Extending a lower bound as orbitals are added: 8 electrons in 6 orbitals of formaldehyde oxide with the three bonds at C in one plane

Formaldehyde oxide (CH₂O₂, SMILES C=[O+][O-], with its heavy atoms numbered from the left), with the three bonds at C in one plane. Bond lengths in Å: C–O2 1.25; C–H5 1.08. We keep 8 electrons in 6 localized RHF/6-31G orbitals, and freeze the other 16. Filled in the mean field: 1 = σ(C–H5), 2 = π(C–O2), 3 = p(O3), 4 = p′(O3). Empty: 5 = π*(C–O2), 6 = σ*(C–H5).

Let a_p and b_p remove an up and a down electron from orbital p, and E_pq = a_p†a_q + b_p†b_q. Then H = Σ h_pq E_pq + ½ Σ (pq|rs) (E_pq E_rs − δ_qr E_ps) is defined by these rounded integrals, with h_pq = h_qp and (pq|rs) = (qp|rs) = (rs|pq). Any others are set to zero. That can drop small repulsion integrals. With that and the rounding, this H is only a model of the active space. Energies are in millihartree.
h11 = −3003, h22 = −3217, h33 = −3525, h44 = −3465, h55 = −2820, h66 = −2073, h13 = −24, h16 = −257, h24 = −166, h25 = 177, h36 = 46, h45 = −192
(11|11) = 708, (11|22) = 358, (11|33) = 189, (11|44) = 210, (11|55) = 427, (11|66) = 648, (22|22) = 596, (22|33) = 316, (22|44) = 330, (22|55) = 508, (22|66) = 351, (33|33) = 778, (33|44) = 659, (33|55) = 315, (33|66) = 192, (44|44) = 688, (44|55) = 336, (44|66) = 211, (55|55) = 514, (55|66) = 413, (66|66) = 646
(12|12) = 13, (14|14) = 4, (15|15) = 32, (16|16) = 158, (24|24) = 15, (25|25) = 154, (26|26) = 8, (34|34) = 35, (35|35) = 4, (45|45) = 68, (56|56) = 20
(11|13) = −6, (11|16) = 12, (11|24) = −37, (11|25) = 88, (11|36) = 11, (11|45) = −77, (22|16) = 69, (22|24) = 18, (22|25) = −116, (22|45) = −46, (33|13) = 5, (33|16) = 27, (33|24) = 34, (33|25) = −54, (33|36) = −25, (33|45) = 132, (44|13) = 4, (44|16) = 32, (44|24) = 33, (44|25) = −46, (44|36) = −20, (44|45) = 134, (55|16) = 95, (55|24) = −9, (55|25) = −10, (55|45) = −52, (66|13) = −6, (66|16) = −17, (66|24) = −33, (66|25) = 79, (66|36) = 11, (66|45) = −71
(12|14) = −7, (12|15) = 20, (12|26) = 9, (12|46) = −5, (12|56) = 14, (13|16) = 4, (14|15) = −11, (14|26) = −4, (14|56) = −7, (15|26) = 13, (15|46) = −7, (15|56) = 22, (16|24) = −11, (16|25) = 30, (16|36) = −4, (16|45) = −21, (24|25) = −41, (24|45) = 16, (25|45) = −24, (26|46) = −4, (26|56) = 12, (34|35) = 11, (36|45) = −7, (46|56) = −6

We have numbered the empty orbitals roughly in order of falling occupation, from a preliminary diagonalization of the whole active space. We begin with orbitals 1 to 5, dropping every term of H that has another, and then bring back orbital 6. H, E₀, the operators and the sums over orbitals always refer to the orbitals kept so far.

E₀ is the lowest energy of this finite-basis H for 8 electrons with total spin 0. ⟨H⟩ is linear in the moments γ_pq = ⟨E_pq⟩ and Γ(pq|rs) = ⟨E_pq E_rs⟩ − δ_qr γ_ps, the spin-free one- and two-electron reduced density matrices (RDMs). As H is real, we can take the state to be real, with γ_pq = γ_qp and Γ(pq|rs) = Γ(rs|pq) = Γ(qp|sr). Minimizing ⟨H⟩ over all values of the moments that meet a chosen set of necessary conditions is a semidefinite program, and gives a lower bound (the variational 2-RDM method, or bootstrap).

Our operators are the excitations E_pq, the triplet excitations M_pq = √6 b_p†a_q, the singlet pairs S_pq = b_q a_p + b_p a_q, the triplet pairs T_pq = √6 a_q a_p, the hole pairs S† and T†, and c_p = √2 a_p and c†. The square roots only clear fractions. Averaging a state over all directions of its spin leaves γ and Γ unchanged, so we always do so, for trial states too. Then γ and Γ determine the averages of our operators' products. Normal ordering gives
⟨E_pq†E_rs⟩ = δ_pr γ_qs + Γ(qp|rs)
⟨M_pq†M_rs⟩ = 3δ_pr γ_qs − Γ(qp|rs) − 2Γ(qs|rp)
⟨S_pq†S_rs⟩ = Γ(pr|qs) + Γ(ps|qr)
For holes, add 2δ_pq w_rs + 2δ_rs w_pq − δ_ps w_rq − δ_rq w_ps to each Γ(pq|rs), where w = δ − γ.

The N-representability conditions that we impose are:
- Sum rules, two for the number of electrons and one for the total spin: Σ γ_pp = 8, Σ_r Γ(pq|rr) = 7γ_pq and Σ_r Γ(pr|rq) = −2γ_pq.
- Box bounds: 0 ≤ γ_pp ≤ 2, 0 ≤ Γ(pp|qq) ≤ 4, and any other γ is within ±1 and Γ within ±2.
- ⟨A†A⟩ ≥ 0 for each single operator A above.
- The square O†O has ⟨O†O⟩ ≥ 0 for every real combination O of the operators in a chosen basis, so that their moment matrix ⟨A†B⟩ is positive semidefinite. It has a block for each type of operator, and the constant 1 counts as type E. Complete blocks give the P (S, T), Q (S†, T†) and G (E, M) conditions. With only two holes, as at the start, Q alone would already be exact.

This H is small enough to diagonalize, so we do that first. To make a trial state, we take the main kets of the exact lowest state, and optimize and round their amplitudes. This trial state, which we don't normalize, gives an upper bound. In its kets, pq creates the singlet pair a_p†b_q† + a_q†b_p†, and pp creates a_p†b_p†.
ψ = 100|11 22 33 44⟩ − 20|11 33 44 55⟩ − 9|11 22 33 55⟩ − 9|11 24 33 55⟩ − 4|11 22 33 45⟩ + 3|11 25 33 44⟩ − 2|22 33 44 55⟩
Its energy is U ≈ −15577.858, and its correlation energy, counted from its first ket, is 42. The orbitals hold 2.00, 1.91, 2.00, 1.97 and 0.13 electrons, each rounded separately. By the gap we mean U minus the lower bound, and by a gain or loss a rise or fall of the lower bound. We also solve with complete blocks beforehand, and use that bound and E₀ to judge our progress and decide when to stop.

We start with the operators that act only within orbitals {1} or {2, 3, 4, 5}:
Complete blocks: c, c†
Block E: all but E12, E13, E14, E15, E21, E31, E41 and E51
Block M: all but M12, M13, M14, M15, M21, M31, M41 and M51
Block S: all but S12, S13, S14 and S15
Block S†: all but S12†, S13†, S14† and S15†
Block T: all but T12, T13, T14 and T15
Block T†: all but T12†, T13†, T14† and T15†
The bound is then −15637.9.

At each step we look for single operators or small groups that would rule out the current minimizer, and shortlist them, mainly by cheap estimates that use ψ. We try each candidate by solving again, and keep the one that raises the bound most per operator. Those that we show or work through are picked afterwards: the winner, and a sample that favours large gains and violations. Choices are made before rounding, and ties or very near ties are broken arbitrarily. Gains, losses and computed bounds follow from the rounded gaps, so a very small gain or loss shows as zero. Moments, matrix entries, weights and other diagnostics are each rounded from unrounded values, so they can disagree in the last digits, or show as zero when small. Numbers are computed in floating point unless they are called proved. Proved bounds are rounded outwards, and the windows between them come from the printed numbers, as do percentages. By the minimizer we mean the optimal moments, taken near their analytic centre if they aren't unique.

The dual solution is a certificate: it writes ⟨H⟩ as the bound plus nonnegative terms, such as weighted squares. A term's slack is its value in ψ, so the slacks add up to the gap and show where the bound, or ψ, falls short. In a tight certificate, an operator's square can therefore have a large weight only if the operator nearly annihilates ψ. A certificate's split into squares isn't unique, so squares that we quote in different places can come from different splits.

Step 1. The gap is 60.0. We try 24 candidates, and show 10.
Terms with most slack, taking at most one from each block: 12(2 − Γ(11|13)) has 24; 10(2 + Γ(13|33)) has 20; 8.0(2 + Γ(13|44)) has 16.
(a) The minimizer has Γ(13|33) = −2 (0.00 in ψ; coefficient 10 in ⟨H⟩, counting every term with this moment), γ11 = 2.00, γ13 = 0.00, γ33 = 2, Γ(11|33) = 4.00, Γ(13|31) = −2.00 and Γ(33|33) = 2. For O = M31 − M33,
⟨O†O⟩ = [3γ11 − 2Γ(11|33) − Γ(13|31)] + [3γ33 − 3Γ(33|33)] − 2[3γ13 − 3Γ(13|33)] = 0.00 + 0.00 − 12.00 = −12.00, against 0 in ψ.
Adding M31 would constrain Γ(11|13), Γ(13|33) and Γ(13|44), whose box-bound terms have slack 24 + 20 + 16 = 60. It gains 44.0.
(b) The minimizer has Γ(11|13) = 2 (0.00 in ψ; coefficient −12 in ⟨H⟩) and Γ(11|11) = 2.00. For O = E31 − 0.7 E11 + 0.7 E33,
⟨O†O⟩ = [γ11 + Γ(13|31)] + 0.49[γ11 + Γ(11|11)] + 0.49[γ33 + Γ(33|33)] − 1.4Γ(11|13) + 1.4[γ13 + Γ(13|33)] − 0.98Γ(11|33) = 0.00 + 1.96 + 1.96 − 2.80 − 2.80 − 3.92 = −5.60, against less than 0.01 in ψ.
Adding E31 would constrain Γ(11|13), Γ(13|33) and Γ(13|44), whose box-bound terms have slack 24 + 20 + 16 = 60. It gains 59.9.
Gains from other candidates: E13 → 59.9; M13 → 43.9; M41 → 7.5; S13 → 21.9; S13† → 43.9; S15† → 0.0; T12† → 0.0; T15† → 0.0.
We keep E31, which moves an electron from σ(C–H5) to p(O3). Since E31 puts an electron into the nearly full p(O3), it nearly annihilates ψ, and its square averages to about 0 there. The new certificate has E31 in the square of E31 − 0.08 E11 − 0.04 E22 + 0.25 + …, with weight 138.

With 1 operator added, the gap is 0.054. We stop here, and accept this gap against the 0.043 that complete blocks would leave. We try removing each operator in turn, and drop 47 that add little. We keep these, with a gap of 0.054:
Block E: 1, E11, E22, E31, E44, E55
Block M: M22, M25, M33, M42, M44, M45, M52, M54, M55
Block S†: all but S12†, S13†, S14†, S15† and S23†
Block T†: all but T12†, T13†, T14† and T15†
Block c†: c1†, c3†

The sum-of-squares certificate for the conditions that we chose, rounded to rational numbers and verified in exact arithmetic, proves E₀ ≥ −15577.912.

With the trial state, we have proved −15577.912 ≤ E₀ ≤ −15577.857, a window of 0.055, or 0.13% of ψ's correlation energy. Our earlier diagonalization gave E₀ ≈ −15577.901, so the lower bound is off by 0.011 and the upper by 0.044.

Now bring back orbital 6, σ*(C–H5). That can lower E₀, so the last lower bound need not hold.

As before, we first diagonalize H, solve with complete blocks, and make a trial state:
ψ = 100|11 22 33 44⟩ − 20|11 33 44 55⟩ − 9|11 22 33 55⟩ − 9|11 24 33 55⟩ − 9|22 33 44 66⟩ − 4|11 22 33 45⟩ + 3|11 25 33 44⟩ + 2|12 33 44 56⟩ − 2|14 22 33 56⟩ − 2|22 33 44 55⟩ + 2|33 44 55 66⟩ + |22 33 55 66⟩ + |24 33 55 66⟩
Its energy is U ≈ −15593.775, and its correlation energy, counted from its first ket, is 58. The orbitals hold 1.98, 1.91, 2.00, 1.97, 0.13 and 0.02 electrons, each rounded separately.

With the basis that we have, the bound is −18539.

No operator in the basis acts on the new orbital yet. So for as long as box bounds account for over 30% of the gap, we try whole classes of operators that do, and keep the class that gains most per operator if it closes at least a fifth of the gap. The gap is 2945.
Slack in each block or other part of the certificate, leaving out any that rounds to zero: box bounds 2928, single operators 4, M 1, S† 12.
The off-diagonal moments that lower the minimizer's energy most, relative to ψ, are Γ(16|55) = −2 (0.00 in ψ; coefficient 190 in ⟨H⟩), Γ(11|25) = −1.95 (0.08 in ψ; coefficient 176 in ⟨H⟩), Γ(11|45) = 1.93 (−0.12 in ψ; coefficient −154 in ⟨H⟩) and γ16 = 0.57 (0.00 in ψ; coefficient −514 in ⟨H⟩).
add | gain
E16, E26, E36, E46, E56 | 827
E16, E26, E36, E46, E56, E61, E62, E63, E64, E65, E66 | 1691
E61, E62, E63, E64, E65 | 640
M16, M26, M36, M46, M56 | 998
M16, M26, M36, M46, M56, M61, M62, M63, M64, M65, M66 | 1649
M61, M62, M63, M64, M65 | 748
S16, S26, S36, S46, S56, S66 | 444
S16†, S26†, S36†, S46†, S56†, S66† | 1376
T16, T26, T36, T46, T56 | 1
T16†, T26†, T36†, T46†, T56† | 53
We keep S16†, S26†, S36†, S46†, S56† and S66†.

The gap is 1569.
Terms with most slack: 85(2 + Γ(16|55)) has 170; 60(2 + Γ(16|52)) has 121; 60(2 + Γ(16|25)) has 118.
Off the diagonal, the energy is lowered most by Γ(16|55) = −2 (0.00 in ψ; coefficient 190 in ⟨H⟩), Γ(11|25) = −1.95 (0.08 in ψ; coefficient 176 in ⟨H⟩), Γ(11|45) = 1.90 (−0.12 in ψ; coefficient −154 in ⟨H⟩) and Γ(16|22) = −2 (0.00 in ψ; coefficient 138 in ⟨H⟩).
add | gain
E16, E26, E36, E46, E56 | 610
E16, E26, E36, E46, E56, E61, E62, E63, E64, E65, E66 | 700
E61, E62, E63, E64, E65 | 489
M16, M26, M36, M46, M56 | 651
M16, M26, M36, M46, M56, M61, M62, M63, M64, M65, M66 | 756
M61, M62, M63, M64, M65 | 450
S16, S26, S36, S46, S56, S66 | 39
T16, T26, T36, T46, T56 | 39
T16†, T26†, T36†, T46†, T56† | 180
We keep M16, M26, M36, M46 and M56.

The gap is 918.
Slack by part: box bounds 855, single operators 3, E 1, M 16, S† 43.
Terms with most slack: 93(2 + Γ(16|55)) has 186; 54(2 + Γ(16|22)) has 108; 46(2 + Γ(16|52)) has 93.
Off the diagonal, the energy is lowered most by Γ(16|55) = −2 (0.00 in ψ; coefficient 190 in ⟨H⟩), Γ(16|22) = −2 (0.00 in ψ; coefficient 138 in ⟨H⟩), Γ(16|52) = −2 (0.01 in ψ; coefficient 60 in ⟨H⟩) and Γ(16|25) = −2 (−0.04 in ψ; coefficient 60 in ⟨H⟩).
add | gain
E16, E26, E36, E46, E56 | 412
E16, E26, E36, E46, E56, E61, E62, E63, E64, E65, E66 | 458
E61, E62, E63, E64, E65 | 329
M61, M62, M63, M64, M65 | 94
M61, M62, M63, M64, M65, M66 | 105
S16, S26, S36, S46, S56, S66 | 22
T16, T26, T36, T46, T56 | 9
T16†, T26†, T36†, T46†, T56† | 22
We keep E16, E26, E36, E46 and E56.

We try the classes once more, but the one that gains most per operator would close less than a fifth of the gap, so we leave it out.

Step 1. The gap is 506. We try 31 candidates, and show 11.
Terms with most slack: 46(2 + Γ(16|52)) has 93; 47(2 + Γ(16|25)) has 92.
(a) The minimizer has Γ(16|52) = −2 (0.01 in ψ; coefficient 60 in ⟨H⟩). For A = S15† and B = S26†,
⟨A†A⟩ = 2 − γ11 − γ55 + Γ(11|55) + Γ(15|51) = 0.00
⟨A†B⟩ = Γ(12|56) + Γ(16|52) = −1.09, ⟨B†B⟩ = 2 − γ22 − γ66 + Γ(22|66) + Γ(26|62) = 0.10
So O = A + B has ⟨O†O⟩ = −2.1, against 0.08 in ψ.
Adding S15† would constrain Γ(16|52) and Γ(16|54), whose box-bound terms have slack 93 + 70 = 163. It gains 159.
(b) The minimizer has Γ(16|36) = 2 (0.00 in ψ; coefficient −8 in ⟨H⟩), γ33 = 1.97, γ66 = 0.05, Γ(11|66) = 0.00, Γ(16|61) = 0.00, Γ(33|66) = 0.07 and Γ(36|63) = −0.03. For O = M16 + 0.6 M63,
⟨O†O⟩ = [3γ66 − 2Γ(11|66) − Γ(16|61)] + 0.36[3γ33 − 2Γ(33|66) − Γ(36|63)] − 3.6Γ(16|36) = 0.15 + 2.09 − 7.20 = −4.96, against 2.2 in ψ.
Adding M63 would constrain Γ(16|36), whose box-bound term has slack 16. It gains 17.
(c) The minimizer has Γ(16|42) = 2 (0.00 in ψ; coefficient −22 in ⟨H⟩), Γ(12|46) = 2 (0.00 in ψ; coefficient −10 in ⟨H⟩), γ11 = 1.95, Γ(11|22) = 3.70, Γ(12|21) = −1.85, Γ(44|66) = 0.10 and Γ(46|64) = −0.05. For O = M21 + M46,
⟨O†O⟩ = [3γ11 − 2Γ(11|22) − Γ(12|21)] + [3γ66 − 2Γ(44|66) − Γ(46|64)] − 2[Γ(12|46) + 2Γ(16|42)] = 0.30 + 0.00 − 12.00 = −11.70, against 0.3 in ψ.
Adding M21 would constrain Γ(16|52), Γ(16|42) and Γ(12|46), whose box-bound terms have slack 93 + 44 + 20 = 157. It gains 155.
Gains from other candidates: E21 → 90; E25 → 92; E61 → 21; E63 → 15; M51 → 154; M61 → 56; M65 → 20; T15 and T26 → 78.
We keep S15†, which puts a singlet pair into σ(C–H5) and π*(C–O2). Since S15† puts an electron into the nearly full σ(C–H5), it nearly annihilates ψ, and its square averages to only 0.016 there. The new certificate has S15† in the square of S15† + 0.53 S26† − 0.41 S46† + 0.15 S56†, with weight 86, and its cross terms with S15† supply 25 of the coefficient 44 of Γ(15|56) in ⟨H⟩.

Step 2. The gap is 347. We try 31 candidates, and show 10.
(a) The minimizer has Γ(16|45) = 2 (0.04 in ψ; coefficient −42 in ⟨H⟩), γ11 = 1.90, γ66 = 0.08, Γ(11|55) = 0.63, Γ(15|46) = −0.97, Γ(15|51) = −0.23, Γ(44|66) = 0.14 and Γ(46|64) = −0.06. For O = M46 + 0.5 M51,
⟨O†O⟩ = [3γ66 − 2Γ(44|66) − Γ(46|64)] + 0.25[3γ11 − 2Γ(11|55) − Γ(15|51)] − [Γ(15|46) + 2Γ(16|45)] = 0.02 + 1.17 − 3.03 = −1.84, against 1.3 in ψ.
Adding M51 would constrain Γ(16|25) and Γ(16|45), whose box-bound terms have slack 92 + 69 = 161. It gains 134.
(b) The minimizer has Γ(12|46) = 2 (0.00 in ψ; coefficient −10 in ⟨H⟩) and Γ(16|42) = 2 (0.00 in ψ; coefficient −22 in ⟨H⟩). For A = S14† and B = S26†,
⟨A†A⟩ = 2 − γ11 − γ44 + Γ(11|44) + Γ(14|41) = 0
⟨A†B⟩ = Γ(12|46) + Γ(16|42) = 4, ⟨B†B⟩ = 2 − γ22 − γ66 + Γ(22|66) + Γ(26|62) = 0.18
So O = A − B has ⟨O†O⟩ = −7.8, against 0.10 in ψ.
Adding S14† would constrain Γ(16|45), Γ(16|42) and Γ(12|46), whose box-bound terms have slack 69 + 44 + 20 = 133. It gains 83.
Gains from other candidates: E51 → 30; E52 → 85; M15 → 9; M21 → 68; M61 → 48; S14 and S26 → 36; S13† → 19; T16† → 8.
We keep M51, which moves an electron from σ(C–H5) to π*(C–O2) and flips its spin. The new certificate has M51 in the square of M26 − 0.74 M46 − 0.23 M51 + 0.22 M56, with weight 68, and its cross terms with M51 supply 7.0 of the coefficient 44 of Γ(15|56) in ⟨H⟩.

Step 3. The gap is 212.8. We try 30 candidates, and show 9.
Slack by part: box bounds 124, single operators 1, E 5, M 34, S† 49.
Terms with most slack: 22(2 − Γ(16|42)) has 44; 18(2 − Γ(16|24)) has 36.
(a) The minimizer has Γ(16|42) = 2 (0.00 in ψ; coefficient −22 in ⟨H⟩), Γ(12|46) = 2 (0.00 in ψ; coefficient −10 in ⟨H⟩), γ11 = 1.89, γ66 = 0.09, Γ(11|22) = 3.48, Γ(12|21) = −1.77, Γ(44|66) = 0.15 and Γ(46|64) = −0.05. For O = M21 + M46,
⟨O†O⟩ = [3γ11 − 2Γ(11|22) − Γ(12|21)] + [3γ66 − 2Γ(44|66) − Γ(46|64)] − 2[Γ(12|46) + 2Γ(16|42)] = 0.48 + 0.02 − 12.00 = −11.50, against 0.3 in ψ.
Adding M21 would constrain Γ(16|42) and Γ(12|46), whose box-bound terms have slack 44 + 20 = 64. It gains 78.8.
(b) The minimizer has Γ(16|36) = 2 (0.00 in ψ; coefficient −8 in ⟨H⟩), Γ(16|61) = −0.04 and Γ(36|63) = −0.05. For O = E36 − 0.6 E61,
⟨O†O⟩ = [γ66 + Γ(36|63)] + 0.36[γ11 + Γ(16|61)] − 1.2Γ(16|36) = 0.04 + 0.67 − 2.40 = −1.69, against 0.71 in ψ.
Adding E61 would constrain Γ(16|36), whose box-bound term has slack 16. It gains 21.1.
(c) The minimizer has Γ(11|66) = 0.04 and Γ(33|66) = 0.16. For O = M36 + 0.6 M61,
⟨O†O⟩ = [3γ66 − 2Γ(33|66) − Γ(36|63)] + 0.36[3γ11 − 2Γ(11|66) − Γ(16|61)] − 3.6Γ(16|36) = 0.00 + 2.03 − 7.20 = −5.17, against 2.1 in ψ.
Adding M61 would constrain Γ(16|42), Γ(12|46) and Γ(16|36), whose box-bound terms have slack 44 + 20 + 16 = 80. It gains 49.8.
Gains from other candidates: E21 → 34.8; E24 → 45.8; M24 → 31.1; S14 and S26 → 36.3; S14† → 46.4; T16 and T25 → 3.8.
We keep M21, which moves an electron from σ(C–H5) to π(C–O2) and flips its spin.

Step 4. The gap is 134.0. We try 31 candidates, and show 12.
Terms with most slack: 18(2 − Γ(16|24)) has 36; the square of S11† + 0.4 S66† + 0.31 S55† + 0.28 S25† + … with weight 50 has 30; 8.0(2 − Γ(16|36)) has 16.
(a) The minimizer has Γ(16|24) = 2 (0.00 in ψ; coefficient −22 in ⟨H⟩), γ22 = 1.90, γ66 = 0.08, Γ(16|61) = −0.04 and Γ(24|42) = −1.80. For O = E16 − E42,
⟨O†O⟩ = [γ66 + Γ(16|61)] + [γ22 + Γ(24|42)] − 2Γ(16|24) = 0.04 + 0.10 − 4.00 = −3.86, against 0.07 in ψ.
Adding E42 would constrain Γ(16|24), whose box-bound term has slack 36. It gains 37.1.
(b) The minimizer has γ11 = 1.95, Γ(11|44) = 3.77, Γ(14|26) = −0.99, Γ(14|41) = −1.88, Γ(22|66) = 0.07 and Γ(26|62) = −0.02. For O = M26 + M41,
⟨O†O⟩ = [3γ66 − 2Γ(22|66) − Γ(26|62)] + [3γ11 − 2Γ(11|44) − Γ(14|41)] − 2[Γ(14|26) + 2Γ(16|24)] = 0.12 + 0.19 − 6.02 = −5.71, against 0.11 in ψ.
Adding M41 would constrain Γ(16|24), whose box-bound term has slack 36. It gains 40.1.
Gains from other candidates: E24, E42 and E61 → 59.3; E63 → 15.5; M61 → 22.8; M63 → 17.0; M64 → 5.4; M65 → 22.8; S13 and S66 → 14.4; S12† → 38.8; T16, T24 and T25 → 7.1; T16† → 8.0.
We keep M41, which moves an electron from σ(C–H5) to p′(O3) and flips its spin. The new certificate has M41 in the square of M46 + 0.89 M56 + 0.35 M26 + 0.33 M41 + …, with weight 51.

In tables, O combines the new operators, and perhaps some already in the basis, so that its square has a negative average at the minimizer.

Step 5. The gap is 93.9. We try 29 candidates, and show 10.
Off the diagonal, the energy is lowered most by Γ(12|65) = −2.00 (0.00 in ψ; coefficient 28 in ⟨H⟩), Γ(56|56) = −1.86 (0.00 in ψ; coefficient 20 in ⟨H⟩), Γ(16|25) = −0.63 (−0.04 in ψ; coefficient 60 in ⟨H⟩) and Γ(16|42) = 1.00 (0.00 in ψ; coefficient −22 in ⟨H⟩).
add | O | ⟨O†O⟩ | in ψ | gain
E15 | E15 − E26 | −3.9 | <0.01 | 4.4
E21 | E21 + E46 | −3.9 | 0.09 | 2.8
E21, E65 | E21 + E65 | −3.8 | 0.22 | 24.4
E54 | E36 − 0.3 E54 | −0.21 | 0.17 | 6.1
E61 | E36 − 0.6 E61 | −1.7 | 0.71 | 18.4
M61 | M36 + 0.6 M61 | −5.1 | 2.1 | 22.2
M65 | M56 − M65 | −11 | 0.4 | 23.9
S13, S66 | S66 − 0.8 S13 | −5.1 | 1.3 | 14.4
S13† | S13† − 0.6 S66† | −3.4 | 1.4 | 17.2
T16† | T16† + T25† | −8.0 | <0.01 | 8.0
We keep M65, which moves an electron from π*(C–O2) to σ*(C–H5) and flips its spin. The new certificate has M65 in the square of M26 + 0.54 M56 − 0.25 M21 − 0.15 M65 + …, with weight 27, and its cross terms with M65 supply 13 of the coefficient 20 of Γ(56|56) in ⟨H⟩.

Step 6. The gap is 70.0. We try 29 candidates, and show 11.
(a) The minimizer has Γ(16|36) = 2 (0.00 in ψ; coefficient −8 in ⟨H⟩), γ11 = 1.94, γ66 = 0.09, Γ(16|61) = −0.06 and Γ(36|63) = −0.01. For O = E36 − 0.6 E61,
⟨O†O⟩ = [γ66 + Γ(36|63)] + 0.36[γ11 + Γ(16|61)] − 1.2Γ(16|36) = 0.08 + 0.68 − 2.40 = −1.64, against 0.71 in ψ.
Adding E61 gains 19.5.
(b) The minimizer has Γ(12|64) = 1.99 (0.00 in ψ; coefficient −10 in ⟨H⟩), γ22 = 1.88, Γ(12|21) = −1.85 and Γ(46|64) = −0.08. For O = E12 − E46,
⟨O†O⟩ = [γ22 + Γ(12|21)] + [γ66 + Γ(46|64)] − 2Γ(12|64) = 0.03 + 0.01 − 3.98 = −3.94, against 0.02 in ψ.
Adding E12 gains 4.3.
(c) The minimizer has Γ(11|66) = 0.10 and Γ(33|66) = 0.12. For O = M36 + 0.6 M61,
⟨O†O⟩ = [3γ66 − 2Γ(33|66) − Γ(36|63)] + 0.36[3γ11 − 2Γ(11|66) − Γ(16|61)] − 3.6Γ(16|36) = 0.04 + 2.04 − 7.20 = −5.12, against 2.1 in ψ.
Adding M61 gains 24.2.
Gains from other candidates: E12, E21 and E64 → 7.1; E21 → 2.8; E53 → 1.9; M62 → 4.6; S13 and S66 → 14.4; S13† → 18.3; S14† → 3.8; T16† → 4.3.
We keep M61, which moves an electron from σ(C–H5) to σ*(C–H5) and flips its spin. To see why M16 and M61 go together, note that M16|22 33 44 66⟩ = −M61|11 22 33 44⟩. These kets have amplitudes −9 and 100 in ψ, so they cancel in M16 − 0.09 M61. Its square averages to 0.0048 in ψ, against 0.053 for M16 alone. The new certificate has M61 in the square of M16 − 0.42 M55 − 0.37 M44 − 0.14 M61 − 0.12 M36 + …, with weight 76, and its cross terms with M61 supply all of the coefficient −8 of Γ(16|36) in ⟨H⟩.

If a square averages to −v at the minimizer, forcing it up to zero should raise the bound by about kv²/2, where k is its stiffness. A new operator often gains more than that, since it allows other squares too. One extra solve gives the stiffness of every square: 1/k = gᵀ(∇²Φ)⁻¹g, where g is the gradient of that average with respect to the independent moments, and Φ = −μ Σ log det is the interior-point solver's barrier, summed over the blocks and scalar inequalities, at the central path's point with μ = gap/200. These estimates can be a poor guide, so we leave them out at steps where box bounds account for much of the gap, and out of a step's table, or its set of worked examples, if that has an estimate far above the gap.

Step 7. The gap is 45.8. We try 30 candidates, and show 10.
Slack by part: box bounds 4.0, single operators 0.2, E 3.2, M 30.2, S† 8.1, T† 0.1.
Terms with most slack: the square of M26 − 0.74 M46 − 0.24 M51 + 0.09 M56 + … with weight 65 has 16; 2.0(2 + Γ(14|62)) has 4.0.
Off the diagonal, the energy is lowered most by Γ(16|25) = −0.61 (−0.04 in ψ; coefficient 60 in ⟨H⟩), Γ(33|45) = −0.23 (−0.12 in ψ; coefficient 264 in ⟨H⟩) and Γ(12|64) = 1.99 (0.00 in ψ; coefficient −10 in ⟨H⟩).
add | lowest eigenvector of the enlarged matrix | eigenvalue −v | eigenvector's square in ψ | k | kv²/2 | gain
E12 | 0.7 E12 − 0.7 E46 + 0.09 E56 + … | −2.0 | 0.01 | 10 | 20 | 4.2
E52 | 0.9 E16 + 0.3 E52 − 0.1 E44 + 0.08 E55 + … | −0.17 | 0.16 | 52 | 0.8 | 7.1
E54 | 0.8 E36 + 0.5 E16 − 0.4 E54 − 0.07 E44 + … | −0.28 | 0.26 | 66 | 2.6 | 6.2
M12 | 0.7 M12 − 0.7 M46 + 0.1 M56 − 0.06 M51 + … | −2.0 | 0.04 | 10 | 20 | 5.0
M14 | 0.7 M26 + 0.7 M14 − 0.08 M51 − 0.06 M56 + … | −1.9 | 0.05 | 10 | 18 | 4.5
M62 | 0.9 M41 + 0.3 M62 + 0.2 M46 − 0.2 M26 + … | −0.61 | 0.59 | 21 | 3.9 | 4.4
M64 | 0.9 M21 − 0.3 M64 + 0.2 M41 − 0.2 M26 + … | −0.49 | 0.71 | 25 | 3.0 | 3.8
S36, S55 | 0.8 S36 − 0.6 S55 | −0.13 | 0.092 | 15 | 0.1 | 0.2
T16, T24 | 0.9 T16 − 0.5 T24 | −2.0 | 1.3 | 3.5 | 7.0 | 3.2
T16† | 0.7 T16† − 0.7 T24† + 0.1 T25† − 0.06 T45† | −4.0 | <0.01 | 2.3 | 18 | 4.2
We keep E52, which moves an electron from π(C–O2) to π*(C–O2). The new certificate has E52 in the square of E16 + 0.57 E55 + 0.16 E52 − 2.02 + …, with weight 90, and its cross terms with E52 supply 28 of the coefficient 60 of Γ(16|25) in ⟨H⟩.

Steps 8 to 14, showing only what we keep:
step | gap | add | O | ⟨O†O⟩ | in ψ | gain
8 | 38.7 | E54 | E36 − 0.3 E54 | −0.19 | 0.17 | 7.7
9 | 31.0 | E61 | E16 + 0.2 E61 + 0.1 E52 − 0.1 E54 | −0.036 | 0.049 | 6.6
10 | 24.43 | M12 | M12 − M46 | −3.9 | 0.06 | 5.64
11 | 18.79 | E33 | E31 − 0.8 E11 + 0.73 E33 | −0.052 | 0.039 | 3.92
12 | 14.87 | E25 | E36 + 0.7 E25 − 0.2 E54 | −0.16 | 0.074 | 5.04
13 | 9.83 | E45 | E36 − 0.7 E45 − 0.1 E54 | −0.026 | 0.013 | 1.01
14 | 8.82 | E21 | E56 + 0.5 E21 | −0.037 | 0.016 | 0.72

With 30 operators added, the gap is 8.10. We stop here to keep the program small. We try removing each operator in turn, and drop E26, E46, S56†, T24†, T25†, T45†, c1† and c3†, which add little. The gap is then 8.31.

The sum-of-squares certificate for the conditions that we chose, rounded to rational numbers and verified in exact arithmetic, proves E₀ ≥ −15602.09. These are some of its main squares:
weight | operator | slack
287 | E16 + 0.33 E55 + 0.32 E22 − 1.4 + … | 0.7
225 | E33 + 0.98 E44 + 0.9 E22 − 5.79 + … | 0.4
153 | S24† + 0.54 S22† − 0.18 S25† + 0.06 S45† + … | 0.1
99 | M16 + 0.12 M25 − 0.11 M55 − 0.1 M61 + … | 0.2
92 | S22† + 0.21 S55† − 0.15 S45† − 0.08 S36† + … | 0.2
The operator S24† + 0.6 S22† puts an electron into the combination of orbitals φ4 + 0.6φ2 (where φ_p is orbital p), which already holds 2.00 electrons. So its square averages to only 0.0033 in ψ, against 0.030 for S24† alone.

With the trial state, we have proved −15602.09 ≤ E₀ ≤ −15593.77, a window of 8.32, or 14% of ψ's correlation energy. Our earlier diagonalization gave E₀ ≈ −15594.64, so the lower bound is off by 7.45 and the upper by 0.87.

Here is a summary, with the gaps that complete blocks would leave, alone and with the T1 and T2 conditions (⟨O†O + OO†⟩ ≥ 0 for every cubic O):
orbitals | operators kept | gap | with P, Q and G | with T1 and T2 too
5 | 33 | 0.054 | 0.043 | 0.043
6 | 55 | 8.31 | 2.936 | 0.877